Raising a lower bound with T1 and T2 operators, a few at a time: 4 electrons in 4 orbitals of [CH₃CH₂···H···OCH₃]⁻ with H1 1.32 Å from C2 and 1.19 Å from O

The reacting complex [CH₃CH₂···H···OCH₃]⁻, with H1 1.32 Å from C2 and 1.19 Å from O, in a straight line. Bond lengths in Å: C2–C3 1.52. We keep 4 electrons in 4 localized RHF/6-31G orbitals, and freeze the other 32. Filled in the mean field: 1 = σ(C2–C3), 2 = σ(H1–C2). Empty: 3 = σ*(C2–C3), 4 = σ*(C2–H1–O).

Let a_p and b_p remove an up and a down electron from orbital p, and E_pq = a_p†a_q + b_p†b_q. Then H = Σ h_pq E_pq + ½ Σ (pq|rs) (E_pq E_rs − δ_qr E_ps) is defined by these rounded integrals, with h_pq = h_qp and (pq|rs) = (qp|rs) = (rs|pq). Any others are set to zero. That can drop small repulsion integrals. With that and the rounding, this H is only a model of the active space. Energies are in millihartree.
h11 = −1956, h22 = −1659, h33 = −1086, h44 = −617, h12 = −116, h13 = −170, h14 = −37, h23 = −56, h24 = −189, h34 = −14
(11|11) = 675, (11|22) = 413, (11|33) = 618, (11|44) = 333, (22|22) = 612, (22|33) = 437, (22|44) = 537, (33|33) = 616, (33|44) = 351, (44|44) = 649
(12|12) = 23, (13|13) = 149, (14|14) = 9, (23|23) = 26, (24|24) = 116, (34|34) = 13
(11|12) = 8, (11|13) = −8, (11|14) = 8, (11|23) = 29, (11|24) = 82, (11|34) = 4, (22|12) = 30, (22|13) = 99, (22|14) = 15, (22|23) = 9, (22|24) = 37, (22|34) = 7, (33|12) = 6, (33|13) = 13, (33|14) = 7, (33|23) = 20, (33|24) = 93, (44|12) = 21, (44|13) = 73, (44|14) = 12, (44|23) = 2, (44|24) = −77, (44|34) = 10
(12|13) = 11, (12|14) = 13, (12|23) = 19, (12|24) = 2, (12|34) = 14, (13|14) = 2, (13|23) = −6, (13|24) = 36, (14|23) = 12, (14|34) = 10, (23|24) = 3, (23|34) = 16, (24|34) = −5

E₀ is the lowest energy of this finite-basis H for 4 electrons with total spin 0. ⟨H⟩ is linear in the moments γ_pq = ⟨E_pq⟩ and Γ(pq|rs) = ⟨E_pq E_rs⟩ − δ_qr γ_ps, the spin-free one- and two-electron reduced density matrices (RDMs). As H is real, we can take the state to be real, with γ_pq = γ_qp and Γ(pq|rs) = Γ(rs|pq) = Γ(qp|sr). Minimizing ⟨H⟩ over all values of the moments that meet a chosen set of necessary conditions is a semidefinite program, and gives a lower bound (the variational 2-RDM method, or bootstrap).

Our operators are the excitations E_pq, the triplet excitations M_pq = √6 b_p†a_q, the singlet pairs S_pq = b_q a_p + b_p a_q, the triplet pairs T_pq = √6 a_q a_p, the hole pairs S† and T†, and c_p = √2 a_p and c†. The square roots only clear fractions. Averaging a state over all directions of its spin leaves γ and Γ unchanged, so we always do so, for trial states too. Then γ and Γ determine the averages of our operators' products, through ⟨a_p†a_q⟩ = γ_pq/2, ⟨a_p†b_r†b_s a_q⟩ = [2Γ(pq|rs) + Γ(ps|rq)]/6 and ⟨a_p†a_r†a_s a_q⟩ = [Γ(pq|rs) − Γ(ps|rq)]/6, and the same with a and b exchanged.

The N-representability conditions that we impose are:
- Sum rules, two for the number of electrons and one for the total spin: Σ γ_pp = 4, Σ_r Γ(pq|rr) = 3γ_pq and Σ_r Γ(pr|rq) = 0.
- The square O†O has ⟨O†O⟩ ≥ 0 for every real combination O of the operators in a chosen basis, so that their moment matrix ⟨A†B⟩ is positive semidefinite. It has a block for each type of operator, and the constant 1 counts as type E. Complete blocks give the P (S, T), Q (S†, T†) and G (E, M) conditions.

For a cubic operator O, the three-body terms cancel in the anticommutator {O†, O} = O†O + OO†, which we take as its square. So ⟨{O†, O}⟩ ≥ 0 is one more condition on the same moments (Erdahl). Cubic operators in the basis get blocks of their own, with entries ⟨{A†, B}⟩. The blocks Ec and Ma hold the products E_pq c_r (spin 1/2) and M_pq a_r (spin 3/2), and if complete they give the T2 condition. Sc and Ta hold S_pq c_r (spin 1/2) and T_pq a_r (spin 3/2), and give T1. Not all are independent, as S_pq c_r + S_qr c_p + S_rp c_q = 0.

This H is small enough to diagonalize, so we do that first. To make a trial state, we take the main kets of the exact lowest state, and optimize and round their amplitudes. This trial state, which we don't normalize, gives an upper bound. In its kets, pq creates the singlet pair a_p†b_q† + a_q†b_p†, and pp creates a_p†b_p†.
ψ = 1000|11 22⟩ − 83|22 33⟩ − 63|11 44⟩ − 15|11 33⟩ + 9|12 34⟩ − 9|13 24⟩ − 8|12 33⟩ − 7|11 24⟩ + 6|33 44⟩ − 3|22 44⟩ − 2|12 44⟩ − 2|13 44⟩ + |24 33⟩
Its energy is U ≈ −4359.215, and its correlation energy, counted from its first ket, is 22. The orbitals hold 1.99, 1.99, 0.02 and 0.01 electrons, each rounded separately. By the gap we mean U minus the lower bound, and by a gain or loss a rise or fall of the lower bound. We also use E₀ to judge our progress and decide when to stop.

We start with every linear and quadratic operator in the basis. The bound is then −4359.968.

At each step we look for single operators or small groups that would rule out the current minimizer, and shortlist them, mainly by cheap estimates that use ψ. We try each candidate by solving again, and keep the one that raises the bound most per operator. Those that we show or work through are picked afterwards: the winner, and a sample that favours large gains and violations. Choices are made before rounding, and ties or very near ties are broken arbitrarily. Gains, losses and computed bounds follow from the rounded gaps, so a very small gain or loss shows as zero. Moments, matrix entries, weights and other diagnostics are each rounded from unrounded values, so they can disagree in the last digits, or show as zero when small. Numbers are computed in floating point unless they are called proved. Proved bounds are rounded outwards, and the windows between them come from the printed numbers, as do percentages. By the minimizer we mean the optimal moments, taken near their analytic centre if they aren't unique.

The dual solution is a certificate: it writes ⟨H⟩ as the bound plus nonnegative terms, such as weighted squares. A term's slack is its value in ψ, so the slacks add up to the gap and show where the bound, or ψ, falls short. In a tight certificate, an operator's square can therefore have a large weight only if the operator nearly annihilates ψ. A certificate's split into squares isn't unique, so squares that we quote in different places can come from different splits. If a square averages to −v at the minimizer, forcing it up to zero should raise the bound by about kv²/2, where k is its stiffness. A new operator often gains more than that, since it allows other squares too. One extra solve gives the stiffness of every square: 1/k = gᵀ(∇²Φ)⁻¹g, where g is the gradient of that average with respect to the independent moments, and Φ = −μ Σ log det is the interior-point solver's barrier, summed over the blocks and scalar inequalities, at the central path's point with μ = gap/200.

Step 1. The gap is 0.753. We try 22 candidates, and show 9.
Slack in each block or other part of the certificate, leaving out any that rounds to zero: E 0.43, M 0.14, S 0.08, S† 0.02, T 0.04, T† 0.04.
Terms with most slack, taking at most one from each block: the square of E11 + 0.97 E33 − 0.48 E12 − 1.99 + … with weight 162 has 0.31; the square of M22 + 0.61 M44 + 0.41 M11 − 0.21 M13 + … with weight 100 has 0.11.
(a) The minimizer has Γ(11|33) = 0.0011 (0.0021 in ψ) and Γ(23|23) = −0.035 (−0.030 in ψ; coefficient 26 in ⟨H⟩, counting every term with this moment). For A = E23c1 and B = E32c1,
⟨{A†, A}⟩ = 2γ22 − Γ(11|22) + Γ(11|33) + 2Γ(23|32) = −0.0004
⟨{A†, B}⟩ = 2Γ(23|23) = −0.070, ⟨{B†, B}⟩ = 2γ33 + Γ(11|22) − Γ(11|33) + 2Γ(23|32) = 3.95
So O = A + 0.02B has ⟨{O†, O}⟩ = −0.0016, against 0.00027 in ψ.
Adding E23c1 and E32c1 would give the enlarged matrix the lowest eigenvalue −0.0016, whose eigenvector's square has stiffness 180000, which suggests a gain of 0.23. They gain 0.138, and separately they gain 0.013 and 0.000.
(b) The minimizer has Γ(34|43) = −0.0010 (0.0004 in ψ; coefficient 13 in ⟨H⟩) and Γ(12|43) = −0.0103 (−0.0078 in ψ; coefficient 28 in ⟨H⟩). For A = S34c2 and B = S44c1,
⟨{A†, A}⟩ = 4 − 2γ22 − 2γ33 − 2γ44 + Γ(22|33) + Γ(22|44) + 2Γ(33|44) + 2Γ(34|43) = 0.0020
⟨{A†, B}⟩ = 2Γ(12|43) = −0.0206, ⟨{B†, B}⟩ = 8 − 4γ11 − 8γ44 + 4Γ(11|44) + 4Γ(44|44) = 0.085
So O = A + 0.2B has ⟨{O†, O}⟩ = −0.0028, against 0.00021 in ψ.
Adding S34c2 and S44c1 would give eigenvalue −0.0028 and stiffness 59000, so we expect 0.23. They gain 0.184, though neither helps alone.
(c) The minimizer has Γ(22|33) = 0.0276 (0.0284 in ψ) and Γ(11|33) = 0.0011 (0.0021 in ψ). For A = S23c1,
⟨{A†, A}⟩ = 4 − 2γ11 − 2γ22 − 2γ33 + Γ(11|22) + Γ(11|33) + 2Γ(22|33) + 2Γ(23|32) = −0.0009
So O = A has ⟨{O†, O}⟩ = −0.00090, against 0.00014 in ψ.
Adding S23c1 would give eigenvalue −0.00088 and stiffness 240000, so we expect 0.093. It gains 0.081.
Gains from other candidates: E21c1 and E43c1 → 0.108; E23c4 and E32c4 → 0.117; M12a3 and M22a4 → 0.202; M31a3, M41a4 and M42a3 → 0.241; M31a3 and M42a3 → 0.240; S13c4, S33c2 and S34c1 → 0.218.
We keep M31a3 and M42a3. Since M42a3 takes an electron from the nearly empty σ*(C2–C3), and its adjoint takes an electron from the nearly empty σ*(C2–H1–O), both nearly annihilate ψ, and its square averages to only 0.065 there. The new certificate has M42a3 in the square of M31a3 − 0.15 M42a3, with weight 130, and its cross terms with M42a3 supply 40 of the coefficient 72 of Γ(13|42) in ⟨H⟩.

Step 2. The gap is 0.513. We try 31 candidates, and show 7.
Slack by part: E 0.33, M 0.02, S 0.02, S† 0.03, T 0.05, T† 0.05, Ma 0.01.
Terms with most slack: the square of E11 + 0.98 E33 − 0.39 E12 − 2.01 + … with weight 152 has 0.21; the square of T24 + 0.12 T13 + … with weight 143 has 0.05; the square of T13† + 0.12 T24† + … with weight 143 has 0.05.
(a) The minimizer has Γ(12|43) = −0.0089 (−0.0078 in ψ; coefficient 28 in ⟨H⟩). For A = M11a3, B = M12a4 and C = M21a4,
⟨{A†, A}⟩ = 3γ11 − 3Γ(11|11) − Γ(11|33) − 2Γ(13|31) = 0.0003
⟨{A†, B}⟩ = Γ(12|34) − Γ(14|32) = −0.0002, ⟨{B†, B}⟩ = 3γ11 − 2Γ(11|22) − 2Γ(11|44) − Γ(12|21) − Γ(14|41) + Γ(22|44) − Γ(24|42) = 0.0012
⟨{A†, C}⟩ = −2Γ(12|43) − Γ(13|42) = 0.0097, ⟨{B†, C}⟩ = −3Γ(12|12) = −0.0099, ⟨{C†, C}⟩ = 3γ22 − 2Γ(11|22) + Γ(11|44) − Γ(12|21) − Γ(14|41) − 2Γ(22|44) − Γ(24|42) = 0.064
So O = A − 0.7B − 0.3C has ⟨{O†, O}⟩ = −0.0031, against 0.00094 in ψ.
Adding M11a3, M12a4 and M21a4 would give eigenvalue −0.0021 and stiffness 140000, so we expect 0.31. They gain 0.228, and separately they gain 0.001, 0.001 and 0.001.
(b) The minimizer has Γ(33|44) = 0.0033 (0.0011 in ψ). For A = M32a4 and B = M42a3,
⟨{A†, A}⟩ = 3γ33 − 2Γ(22|33) + Γ(22|44) − Γ(23|32) − Γ(24|42) − 2Γ(33|44) − Γ(34|43) = 0
⟨{A†, B}⟩ = −3Γ(34|34) = −0.0087, ⟨{B†, B}⟩ = 3γ44 + Γ(22|33) − 2Γ(22|44) − Γ(23|32) − Γ(24|42) − 2Γ(33|44) − Γ(34|43) = 0.06
So O = A + 0.1B has ⟨{O†, O}⟩ = −0.0011, against 0.0010 in ψ.
Adding M32a4 would give eigenvalue −0.0018 and stiffness 67000, so we expect 0.11. It gains 0.128.
(c) The minimizer has Γ(11|33) = 0.0013 (0.0021 in ψ) and Γ(23|23) = −0.038 (−0.030 in ψ; coefficient 26 in ⟨H⟩). For A = E23c1 and B = E32c1,
⟨{A†, A}⟩ = 2γ22 − Γ(11|22) + Γ(11|33) + 2Γ(23|32) = 0.0001
⟨{A†, B}⟩ = 2Γ(23|23) = −0.075, ⟨{B†, B}⟩ = 2γ33 + Γ(11|22) − Γ(11|33) + 2Γ(23|32) = 3.95
So O = A + 0.02B has ⟨{O†, O}⟩ = −0.0013, against 0.00027 in ψ.
Adding E23c1 and E32c1 would give eigenvalue −0.0014 and stiffness 45000, so we expect 0.044. They gain 0.025, though neither helps alone.
Gains from other candidates: E41c3 → 0.004; M41a4 → 0.001; S13c4 and S33c2 → 0.068; S22c1 and S33c1 → 0.115.
We keep M32a4, which takes two electrons from σ(H1–C2) and σ*(C2–H1–O) and puts one into σ*(C2–C3). Since M32a4 takes an electron from the nearly empty σ*(C2–H1–O), and its adjoint puts an electron into the nearly full σ(H1–C2), both nearly annihilate ψ, and its square averages to only 0.0018 there. The new certificate has M32a4 in the square of M31a3 − 0.48 M32a4 − 0.22 M42a3, with weight 158.

Step 3. The gap is 0.385. We try 25 candidates, and show 8.
Slack by part: E 0.180, M 0.018, S 0.053, S† 0.018, T 0.021, T† 0.020, Ma 0.075.
(a) The minimizer has Γ(33|44) = 0.0027 (0.0011 in ψ) and Γ(22|33) = 0.0291 (0.0284 in ψ). For A = M32a4 and B = M23a4,
⟨{A†, A}⟩ = 3γ33 − 2Γ(22|33) + Γ(22|44) − Γ(23|32) − Γ(24|42) − 2Γ(33|44) − Γ(34|43) = 0.0006
⟨{A†, B}⟩ = −3Γ(23|23) = 0.114, ⟨{B†, B}⟩ = 3γ22 − 2Γ(22|33) − 2Γ(22|44) − Γ(23|32) − Γ(24|42) + Γ(33|44) − Γ(34|43) = 5.93
So O = A − 0.02B has ⟨{O†, O}⟩ = −0.0016, against 0.00060 in ψ.
Adding M23a4 would give eigenvalue −0.0020 and stiffness 31000, so we expect 0.062. It gains 0.132.
(b) The minimizer has Γ(22|44) = 0.0007 (0.0011 in ψ) and Γ(23|23) = −0.038 (−0.030 in ψ; coefficient 26 in ⟨H⟩). For A = S22c4 and B = S33c4,
⟨{A†, A}⟩ = 8 − 8γ22 − 4γ44 + 4Γ(22|22) + 4Γ(22|44) = 0.0005
⟨{A†, B}⟩ = 4Γ(23|23) = −0.152, ⟨{B†, B}⟩ = 8 − 8γ33 − 4γ44 + 4Γ(33|33) + 4Γ(33|44) = 7.90
So O = A + 0.02B has ⟨{O†, O}⟩ = −0.0024, against 0.00026 in ψ.
Adding S22c4 and S33c4 would give eigenvalue −0.0024 and stiffness 35000, so we expect 0.10. They gain 0.074, though neither helps alone.
(c) The minimizer has γ33 = 0.0164 (0.0154 in ψ). For A = S33c1 and B = S22c1,
⟨{A†, A}⟩ = 8 − 4γ11 − 8γ33 + 4Γ(11|33) + 4Γ(33|33) = 0.0007
⟨{A†, B}⟩ = 4Γ(23|23) = −0.152, ⟨{B†, B}⟩ = 8 − 4γ11 − 8γ22 + 4Γ(11|22) + 4Γ(22|22) = 7.90
So O = A + 0.02B has ⟨{O†, O}⟩ = −0.0022, against 0.00080 in ψ.
Adding S22c1 and S33c1 would give eigenvalue −0.0022 and stiffness 27000, so we expect 0.065. They gain 0.068, though neither helps alone.
Gains from other candidates: M12a3, M21a3 and M31a2 → 0.081; M13a4 → 0.013; M42a4 → 0.011; S11c4, S12c3 and S22c4 → 0.029; S14c3 → 0.000.
We keep M23a4, which takes two electrons from σ*(C2–C3) and σ*(C2–H1–O) and puts one into σ(H1–C2). To see why M32a4 and M23a4 go together, note that (M32a4)†|11 33⟩ = −(M23a4)†|11 22⟩. These kets have amplitudes −15 and 1000 in ψ, so they cancel in the adjoint of M32a4 − 0.015 M23a4. Its square averages to 0.00045 in ψ, against 0.0018 for M32a4 alone. The new certificate has M23a4 in the square of M31a3 − 0.86 M32a4 − 0.15 M42a3 + 0.015 M23a4, with weight 129, and its cross terms with M23a4 supply 10 of the coefficient 26 of Γ(23|23) in ⟨H⟩.

Step 4. The gap is 0.253. We try 27 candidates, and show 9.
Slack by part: E 0.128, M 0.018, S 0.034, S† 0.008, T 0.008, T† 0.008, Ma 0.049.
(a) The minimizer has Γ(33|44) = 0.0025 (0.0011 in ψ). For A = M32a4 and B = M21a2,
⟨{A†, A}⟩ = 3γ33 − 2Γ(22|33) + Γ(22|44) − Γ(23|32) − Γ(24|42) − 2Γ(33|44) − Γ(34|43) = 0.0011
⟨{A†, B}⟩ = Γ(12|34) + 2Γ(14|32) = −0.00192, ⟨{B†, B}⟩ = 3γ22 − Γ(11|22) − 2Γ(12|21) − 3Γ(22|22) = 0.0014
So O = A + 0.9B has ⟨{O†, O}⟩ = −0.0012, against 0.0011 in ψ.
Adding M21a2 would give eigenvalue −0.0011 and stiffness 45000, so we expect 0.027. It gains 0.016.
(b) The minimizer has Γ(33|44) = 0.0025 (0.0011 in ψ). For A = M32a4, B = M13a4 and C = M23a4,
⟨{A†, A}⟩ = 3γ33 − 2Γ(22|33) + Γ(22|44) − Γ(23|32) − Γ(24|42) − 2Γ(33|44) − Γ(34|43) = 0.00111
⟨{A†, B}⟩ = −3Γ(13|23) = −0.062, ⟨{B†, B}⟩ = 3γ11 − 2Γ(11|33) − 2Γ(11|44) − Γ(13|31) − Γ(14|41) + Γ(33|44) − Γ(34|43) = 5.93
⟨{A†, C}⟩ = −3Γ(23|23) = 0.081, ⟨{B†, C}⟩ = 3γ12 − 2Γ(12|33) − 2Γ(12|44) − Γ(13|32) − Γ(14|42) = 0.00, ⟨{C†, C}⟩ = 3γ22 − 2Γ(22|33) − 2Γ(22|44) − Γ(23|32) − Γ(24|42) + Γ(33|44) − Γ(34|43) = 5.93
So O = A + 0.01B − 0.01C has ⟨{O†, O}⟩ = −0.00056, against 0.00025 in ψ.
Adding M13a4 would give eigenvalue −0.00066 and stiffness 400000, so we expect 0.087. It gains 0.080.
(c) The minimizer has γ44 = 0.00932 (0.00902 in ψ). For A = S22c4 and B = S33c4,
⟨{A†, A}⟩ = 8 − 8γ22 − 4γ44 + 4Γ(22|22) + 4Γ(22|44) = 0.0006
⟨{A†, B}⟩ = 4Γ(23|23) = −0.108, ⟨{B†, B}⟩ = 8 − 8γ33 − 4γ44 + 4Γ(33|33) + 4Γ(33|44) = 7.90
So O = A + 0.01B has ⟨{O†, O}⟩ = −0.00077, against 0.00027 in ψ.
Adding S22c4 and S33c4 would give eigenvalue −0.00090 and stiffness 130000, so we expect 0.053. They gain 0.024, though neither helps alone.
Gains from other candidates: M22a4 → 0.002; M32a3 → 0.024; M33a4 → 0.003; M41a4 → 0.016; S14c2 → 0.000; S24c3, S33c1 and S44c1 → 0.010.
We keep M13a4, which takes two electrons from σ*(C2–C3) and σ*(C2–H1–O) and puts one into σ(C2–C3). The new certificate has M13a4 in the square of M32a4 − 0.39 M31a3 + 0.06 M42a3 + 0.008 M13a4 + …, with weight 180, and its cross terms with M13a4 supply −8.6 of the coefficient −12 of Γ(13|23) in ⟨H⟩.

Step 5. The gap is 0.173. We try 26 candidates, and show 9.
Slack by part: E 0.096, M 0.019, S 0.020, S† 0.008, T 0.007, T† 0.007, Ma 0.016.
(a) The minimizer has Γ(33|44) = 0.0027 (0.0011 in ψ) and Γ(23|33) = −0.0005 (0.0000 in ψ; coefficient 40 in ⟨H⟩). For A = M32a4, B = M33a4 and C = M23a4,
⟨{A†, A}⟩ = 3γ33 − 2Γ(22|33) + Γ(22|44) − Γ(23|32) − Γ(24|42) − 2Γ(33|44) − Γ(34|43) = 0.0016
⟨{A†, B}⟩ = −3Γ(23|33) + Γ(23|44) − Γ(24|43) = 0.0019, ⟨{B†, B}⟩ = 3γ33 − 3Γ(33|33) − Γ(33|44) − 2Γ(34|43) = 0.0009
⟨{A†, C}⟩ = −3Γ(23|23) = 0.08, ⟨{B†, C}⟩ = 3γ23 − 3Γ(23|33) − 2Γ(23|44) − Γ(24|43) = 0.00, ⟨{C†, C}⟩ = 3γ22 − 2Γ(22|33) − 2Γ(22|44) − Γ(23|32) − Γ(24|42) + Γ(33|44) − Γ(34|43) = 5.93
So O = A − 0.9B − 0.01C has ⟨{O†, O}⟩ = −0.0021, against 0.0014 in ψ.
Adding M33a4 would give eigenvalue −0.0015 and stiffness 13000, so we expect 0.015. It gains 0.015.
(b) The minimizer has γ13 = 0.0034 (0.0005 in ψ; coefficient −340 in ⟨H⟩) and Γ(33|44) = 0.0027 (0.0011 in ψ). For A = M32a4, B = M12a4, C = M23a4 and D = M13a4,
⟨{A†, A}⟩ = 3γ33 − 2Γ(22|33) + Γ(22|44) − Γ(23|32) − Γ(24|42) − 2Γ(33|44) − Γ(34|43) = 0.00158
⟨{A†, B}⟩ = 3γ13 − Γ(12|23) − 2Γ(13|22) − 2Γ(13|44) − Γ(14|43) = 0.00050, ⟨{B†, B}⟩ = 3γ11 − 2Γ(11|22) − 2Γ(11|44) − Γ(12|21) − Γ(14|41) + Γ(22|44) − Γ(24|42) = 0.0014
⟨{A†, C}⟩ = −3Γ(23|23) = 0.0835, ⟨{B†, C}⟩ = −3Γ(12|32) = 0.000, ⟨{C†, C}⟩ = 3γ22 − 2Γ(22|33) − 2Γ(22|44) − Γ(23|32) − Γ(24|42) + Γ(33|44) − Γ(34|43) = 5.93
⟨{A†, D}⟩ = −3Γ(13|23) = −0.0490, ⟨{B†, D}⟩ = −2Γ(11|23) − Γ(12|31) + Γ(23|44) − Γ(24|43) = −0.002, ⟨{C†, D}⟩ = 3γ12 − 2Γ(12|33) − 2Γ(12|44) − Γ(13|32) − Γ(14|42) = 0.00, ⟨{D†, D}⟩ = 3γ11 − 2Γ(11|33) − 2Γ(11|44) − Γ(13|31) − Γ(14|41) + Γ(33|44) − Γ(34|43) = 5.93
So O = A − 0.3B − 0.014C + 0.01D has ⟨{O†, O}⟩ = −0.00014, against 0.00023 in ψ.
Adding M12a4 would give eigenvalue −0.00016 and stiffness 630000, so we expect 0.008. It gains 0.017.
Gains from other candidates: M21a3 → 0.014; M22a3 → 0.004; M22a4 → 0.014; M22a4, M33a4 and M41a4 → 0.027; M31a4 → 0.006; M41a4 → 0.013; S22c4 and S23c4 → 0.008.
We keep M12a4, which takes two electrons from σ(H1–C2) and σ*(C2–H1–O) and puts one into σ(C2–C3). The new certificate has M12a4 in the square of M32a4 − 0.7 M31a3 − 0.17 M12a4 + 0.11 M42a3 + …, with weight 175, and its cross terms with M12a4 supply −181 of the coefficient −340 of γ13 in ⟨H⟩.

Step 6. The gap is 0.156. We try 27 candidates, and show 6.
Terms with most slack: the square of E24 − 0.52 E13 + 0.26 E33 − 0.49 + … with weight 320 has 0.044; the square of M32a4 + 0.68 M31a3 − 0.09 M42a3 − 0.09 M12a4 + … with weight 76 has 0.017.
add | lowest eigenvector of the enlarged matrix | eigenvalue −v | eigenvector's square in ψ | k | kv²/2 | gain
M21a3 | 0.8 M31a3 − 0.6 M21a3 − 0.1 M42a3 − 0.07 M32a4 + … | −0.0011 | 0.00053 | 13000 | 0.008 | 0.011
M22a4 | 0.8 M32a4 + 0.5 M22a4 − 0.3 M12a4 + … | −0.00093 | 0.00030 | 19000 | 0.008 | 0.013
M33a4 | 0.8 M32a4 − 0.6 M33a4 + 0.09 M31a3 − 0.09 M12a4 + … | −0.0012 | 0.00044 | 11000 | 0.008 | 0.009
M41a4 | 0.7 M32a4 − 0.6 M41a4 − 0.2 M31a3 − 0.1 M42a3 + … | −0.00082 | 0.00021 | 27000 | 0.009 | 0.008
M43a4 | 0.8 M43a4 − 0.5 M12a4 − 0.3 M32a4 − 0.03 M42a3 + … | −0.0012 | 0.00022 | 14000 | 0.010 | 0.011
S13c2, S22c4, S23c4 | 0.7 S22c4 − 0.7 S23c4 − 0.4 S13c2 | −0.0022 | 0.00034 | 10000 | 0.024 | 0.015
We keep M22a4, which takes two electrons from σ(H1–C2) and σ*(C2–H1–O) and puts one into σ(H1–C2).

Step 7. The gap is 0.143. We try 26 candidates, and show 9.
(a) The minimizer has Γ(33|44) = 0.0025 (0.0011 in ψ) and Γ(14|32) = −0.00026 (0.00000 in ψ; coefficient 24 in ⟨H⟩). For A = M43a4 and B = M12a4,
⟨{A†, A}⟩ = 3γ44 − Γ(33|44) − 2Γ(34|43) − 3Γ(44|44) = 0.0005
⟨{A†, B}⟩ = −Γ(12|34) − 2Γ(14|32) = 0.0017, ⟨{B†, B}⟩ = 3γ11 − 2Γ(11|22) − 2Γ(11|44) − Γ(12|21) − Γ(14|41) + Γ(22|44) − Γ(24|42) = 0.0013
So O = A − 0.8B has ⟨{O†, O}⟩ = −0.0014, against 0.00061 in ψ.
Adding M43a4 would give eigenvalue −0.0012 and stiffness 15000, so we expect 0.011. It gains 0.014.
(b) The minimizer has Γ(33|44) = 0.0025 (0.0011 in ψ). For A = M32a4, B = M41a4, C = M42a3 and D = M13a4,
⟨{A†, A}⟩ = 3γ33 − 2Γ(22|33) + Γ(22|44) − Γ(23|32) − Γ(24|42) − 2Γ(33|44) − Γ(34|43) = 0.00153
⟨{A†, B}⟩ = −2Γ(12|34) − Γ(14|32) = 0.00261, ⟨{B†, B}⟩ = 3γ44 − Γ(11|44) − 2Γ(14|41) − 3Γ(44|44) = 0.00514
⟨{A†, C}⟩ = −3Γ(34|34) = −0.0056, ⟨{B†, C}⟩ = Γ(12|43) − Γ(13|42) = −0.0170, ⟨{C†, C}⟩ = 3γ44 + Γ(22|33) − 2Γ(22|44) − Γ(23|32) − Γ(24|42) − 2Γ(33|44) − Γ(34|43) = 0.062
⟨{A†, D}⟩ = −3Γ(13|23) = −0.050, ⟨{B†, D}⟩ = −3Γ(13|14) = 0.002, ⟨{C†, D}⟩ = 3Γ(14|24) = 0.02, ⟨{D†, D}⟩ = 3γ11 − 2Γ(11|33) − 2Γ(11|44) − Γ(13|31) − Γ(14|41) + Γ(33|44) − Γ(34|43) = 5.93
So O = A − B − 0.2C + 0.01D has ⟨{O†, O}⟩ = −0.0012, against 0.0010 in ψ.
Adding M41a4 would give eigenvalue −0.00079 and stiffness 23000, so we expect 0.007. It gains 0.007.
Gains from other candidates: M11a3 → 0.006; M21a2 → 0.007; M22a3 → 0.002; M31a2 → 0.004; M31a4 → 0.006; S13c2, S22c4 and S23c1 → 0.005; S14c3 → 0.003.
We keep M43a4, which takes two electrons from σ*(C2–C3) and σ*(C2–H1–O) and puts one into σ*(C2–H1–O).

Step 8. The gap is 0.129. We try 23 candidates, and show 8.
(a) The minimizer has Γ(23|32) = −0.0140 (−0.0147 in ψ; coefficient 26 in ⟨H⟩) and Γ(33|33) = 0.01461 (0.01438 in ψ). For A = M31a3, B = M21a2 and C = M42a3,
⟨{A†, A}⟩ = 3γ33 − Γ(11|33) − 2Γ(13|31) − 3Γ(33|33) = 0.00142
⟨{A†, B}⟩ = −Γ(22|33) − 2Γ(23|32) = 0.00017, ⟨{B†, B}⟩ = 3γ22 − Γ(11|22) − 2Γ(12|21) − 3Γ(22|22) = 0.0021
⟨{A†, C}⟩ = −2Γ(12|43) − Γ(13|42) = 0.0094, ⟨{B†, C}⟩ = Γ(12|43) + 2Γ(13|42) = 0.0074, ⟨{C†, C}⟩ = 3γ44 + Γ(22|33) − 2Γ(22|44) − Γ(23|32) − Γ(24|42) − 2Γ(33|44) − Γ(34|43) = 0.063
So O = A + 0.5B − 0.2C has ⟨{O†, O}⟩ = −0.00061, against 0.00016 in ψ.
Adding M21a2 would give eigenvalue −0.00068 and stiffness 14000, so we expect 0.003. It gains 0.014.
(b) The minimizer has Γ(33|33) = 0.01461 (0.01438 in ψ) and Γ(12|43) = −0.0087 (−0.0078 in ψ; coefficient 28 in ⟨H⟩). For A = M31a3, B = M42a3, C = M31a4 and D = M13a4,
⟨{A†, A}⟩ = 3γ33 − Γ(11|33) − 2Γ(13|31) − 3Γ(33|33) = 0.001423
⟨{A†, B}⟩ = −2Γ(12|43) − Γ(13|42) = 0.009368, ⟨{B†, B}⟩ = 3γ44 + Γ(22|33) − 2Γ(22|44) − Γ(23|32) − Γ(24|42) − 2Γ(33|44) − Γ(34|43) = 0.0626
⟨{A†, C}⟩ = Γ(11|34) − Γ(13|41) − 3Γ(33|34) = 0.00069, ⟨{B†, C}⟩ = 0, ⟨{C†, C}⟩ = 3γ33 − 2Γ(11|33) + Γ(11|44) − Γ(13|31) − Γ(14|41) − 2Γ(33|44) − Γ(34|43) = 0.063
⟨{A†, D}⟩ = 3Γ(13|14) = −0.0021, ⟨{B†, D}⟩ = 3Γ(14|24) = 0.015, ⟨{C†, D}⟩ = −3Γ(13|13) = 0.498, ⟨{D†, D}⟩ = 3γ11 − 2Γ(11|33) − 2Γ(11|44) − Γ(13|31) − Γ(14|41) + Γ(33|44) − Γ(34|43) = 5.93
So O = A − 0.15B − 0.05C + 0.005D has ⟨{O†, O}⟩ = −0.000035, against 0.00010 in ψ.
Adding M31a4 would give eigenvalue −0.000094 and stiffness 980000, so we expect 0.004. It gains 0.007.
Gains from other candidates: M11a3 → 0.007; M11a4 → 0.001; M41a3 → 0.007; M41a4 → 0.014; S12c3, S33c2 and S34c1 → 0.005; S23c1, S33c2 and S34c1 → 0.012.
We keep M21a2, which takes two electrons from σ(C2–C3) and σ(H1–C2) and puts one into σ(H1–C2). The new certificate has M21a2 in the square of M21a2 + 0.77 M31a3 + 0.75 M43a4 − 0.22 M42a3 + …, with weight 64.

Step 9. The gap is 0.115. We try 22 candidates, and show 10.
Slack by part: E 0.051, M 0.016, S 0.002, S† 0.011, T 0.005, T† 0.004, Ma 0.026.
Terms with most slack: the square of E13 − 0.27 E24 − 0.08 E11 + 0.09 + … with weight 398 has 0.032; the square of M32a4 + 0.3 M31a3 − 0.19 M43a4 − 0.04 M21a2 + … with weight 155 has 0.013.
(a) The minimizer has γ14 = 0.005 (0.000 in ψ; coefficient −74 in ⟨H⟩) and γ24 = −0.0144 (−0.0130 in ψ; coefficient −378 in ⟨H⟩). For A = M33a4, B = M22a4, C = M42a4 and D = M12a4,
⟨{A†, A}⟩ = 3γ33 − 3Γ(33|33) − Γ(33|44) − 2Γ(34|43) = 0.00094
⟨{A†, B}⟩ = −Γ(22|33) − 2Γ(23|32) = 0.00104, ⟨{B†, B}⟩ = 3γ22 − 3Γ(22|22) − Γ(22|44) − 2Γ(24|42) = 0.0017
⟨{A†, C}⟩ = −2Γ(23|34) − Γ(24|33) = 0.00058, ⟨{B†, C}⟩ = 3γ24 − 3Γ(22|24) − 3Γ(24|44) = −0.00048, ⟨{C†, C}⟩ = 3γ44 − Γ(22|44) − 2Γ(24|42) − 3Γ(44|44) = 0.0012
⟨{A†, D}⟩ = −Γ(12|33) − 2Γ(13|32) = −0.00006, ⟨{B†, D}⟩ = 3γ12 − 3Γ(12|22) − 2Γ(12|44) − Γ(14|42) = 0.0006, ⟨{C†, D}⟩ = 3γ14 − Γ(12|24) − 2Γ(14|22) − 3Γ(14|44) = 0.0005, ⟨{D†, D}⟩ = 3γ11 − 2Γ(11|22) − 2Γ(11|44) − Γ(12|21) − Γ(14|41) + Γ(22|44) − Γ(24|42) = 0.0013
So O = A − 0.8B − 0.8C + 0.5D has ⟨{O†, O}⟩ = −0.0010, against 0.00057 in ψ.
Adding M33a4 and M42a4 would give eigenvalue −0.00062 and stiffness 40000, so we expect 0.008. They gain 0.018, and separately they gain 0.001 and 0.011.
(b) The minimizer has Γ(11|24) = −0.0284 (−0.0258 in ψ; coefficient 164 in ⟨H⟩). For A = S14c3 and B = S23c1,
⟨{A†, A}⟩ = 4 − 2γ11 − 2γ33 − 2γ44 + Γ(11|33) + 2Γ(11|44) + 2Γ(14|41) + Γ(33|44) = −0.00009
⟨{A†, B}⟩ = γ24 − Γ(11|24) − Γ(12|41) − Γ(23|34) − Γ(24|33) = 0.00032, ⟨{B†, B}⟩ = 4 − 2γ11 − 2γ22 − 2γ33 + Γ(11|22) + Γ(11|33) + 2Γ(22|33) + 2Γ(23|32) = 0.0002
So O = A − 0.7B has ⟨{O†, O}⟩ = −0.00044, against 0.000078 in ψ.
Adding S14c3 and S23c1 would give eigenvalue −0.00031 and stiffness 270000, so we expect 0.013. They gain 0.011, and separately they gain 0.001 and 0.000.
Gains from other candidates: M41a2 → 0.019; M21a4 → 0.019; M22a3 → 0.010; M31a2 → 0.004; M31a4 and M42a4 → 0.038; M32a3 → 0.009; M33a4 → 0.001; S14c3 → 0.001.
We keep M41a2, which takes two electrons from σ(C2–C3) and σ(H1–C2) and puts one into σ*(C2–H1–O).

In tables, O combines the new operators, and perhaps some already in the basis, so that its square has a negative average at the minimizer.

Steps 10 and 11, showing only what we keep:
step | gap | add | O | ⟨{O†, O}⟩ | in ψ | gain
10 | 0.096 | M31a4 | M31a3 + 0.2 M32a4 − 0.12 M42a3 − 0.07 M31a4 + 0.01 M13a4 | −0.000083 | 0.00013 | 0.020
11 | 0.076 | M21a4 | M32a4 − 0.9 M12a4 − 0.2 M21a4 − 0.015 M23a4 + 0.01 M13a4 + 0.01 M41a2 | −0.00028 | 0.00017 | 0.021

With 12 operators added, the bound is −4359.270 and the gap is 0.055. We stop here, because little is left to gain in this way.

To judge what completing one block would gain, we can add up kv²/2 over the negative eigenvectors that it would have at the last minimizer:
block | lowest eigenvalue | Σ kv²/2 | gain
Ec | −0.00064 | 0.048 | 0.041
Ma | −0.00085 | 0.016 | 0.026
Sc | −0.00091 | 0.019 | 0.026
Ta | 0 | 0 | 0.000
Completing every cubic block would leave a gap of 0.014.

To see which of the first 10 choices still matter, we take each out of the final basis in turn:
operators | gain when added | loss if removed now
M31a3, M42a3 | 0.240 | 0.394
M32a4 | 0.128 | 0.251
M23a4 | 0.132 | 0.132
M13a4 | 0.080 | 0.037
M12a4 | 0.017 | 0.025
M22a4 | 0.013 | 0.006
M43a4 | 0.014 | 0.040
M21a2 | 0.014 | 0.061
M41a2 | 0.019 | 0.013
M31a4 | 0.020 | 0.025

A cheaper search takes the candidate with the highest score per operator at each step, without trying the others. Let −v be the lowest eigenvalue that the candidate's block would have at the minimizer, and s the average in ψ of that eigenvector's square. To offset the factors √6, we divide the violations in blocks Ma and Ta by 1.5 before comparing them. From the same start, each score picks up to 12 operators, and stops sooner if it finds no candidate that fits. These are its picks, and the gap after each:
By the violation v: S34c2 and S44c1 → 0.569; S23c4 → 0.512; S33c1 → 0.376; S22c1 → 0.237; S11c2 → 0.160; S23c1 → 0.146; S14c2 → 0.122; S44c2 → 0.113; S34c1 → 0.100; S33c2 → 0.092; S14c3 → 0.077.
By the relative violation v/(v + s): S23c4 → 0.676; S44c3 → 0.663; S14c3 → 0.661; S22c3 → 0.660; S11c3 → 0.576; S23c1 → 0.547; S14c2 → 0.458; S24c1 → 0.236; S33c4 → 0.125; S22c4 → 0.102; S22c1 → 0.075; S11c4 → 0.057.
By their product v²/(v + s): S34c2 and S44c1 → 0.569; S23c4 → 0.512; S33c1 → 0.376; S22c1 → 0.237; S14c3 → 0.215; S11c2 → 0.142; S23c1 → 0.118; S14c2 → 0.106; S33c2 and S34c1 → 0.081; S11c3 → 0.071.
By the estimate kv²/2, capped at gap × v/(v + s): M31a3 and M42a3 → 0.513; M32a4 → 0.385; M23a4 → 0.253; M13a4 → 0.173; M21a3 and M33a4 → 0.148; M31a2 → 0.140; M22a3 → 0.131; M11a3 → 0.117; M21a4 → 0.079; M41a2 → 0.067.
The search above left 0.055 after 12 operators.

The sum-of-squares certificate for the conditions that we chose, rounded to rational numbers and verified in exact arithmetic, proves E₀ ≥ −4359.270. These are some of its main squares:
weight | operator | slack
483 | E13 + 0.21 E24 + 0.09 E31 − 0.19 + … | 0.026
290 | S44 − 0.12 S24 + 0.06 S22 + … | 0.002
60 | M13 + 0.27 M23 − 0.08 M31 − 0.06 M22 + … | 0.003
341 | M31a3 + 0.4 M21a2 − 0.16 M42a3 − 0.05 M12a4 + … | 0.003
215 | M32a4 − 0.18 M12a4 + 0.15 M21a2 − 0.03 M31a4 + … | 0.001
158 | M43a4 + 0.65 M21a2 + 0.17 M12a4 + 0.12 M21a4 + … | 0.005
Note that M13|22 33⟩ = −M31|11 22⟩. These kets have amplitudes −83 and 1000 in ψ, so they cancel in M13 − 0.083 M31. Its square averages to 0.00087 in ψ, against 0.042 for M13 alone.

With the trial state, we have proved −4359.270 ≤ E₀ ≤ −4359.214, a window of 0.056, or 0.25% of ψ's correlation energy. Our earlier diagonalization gave E₀ ≈ −4359.229, so the lower bound is off by 0.041 and the upper by 0.015.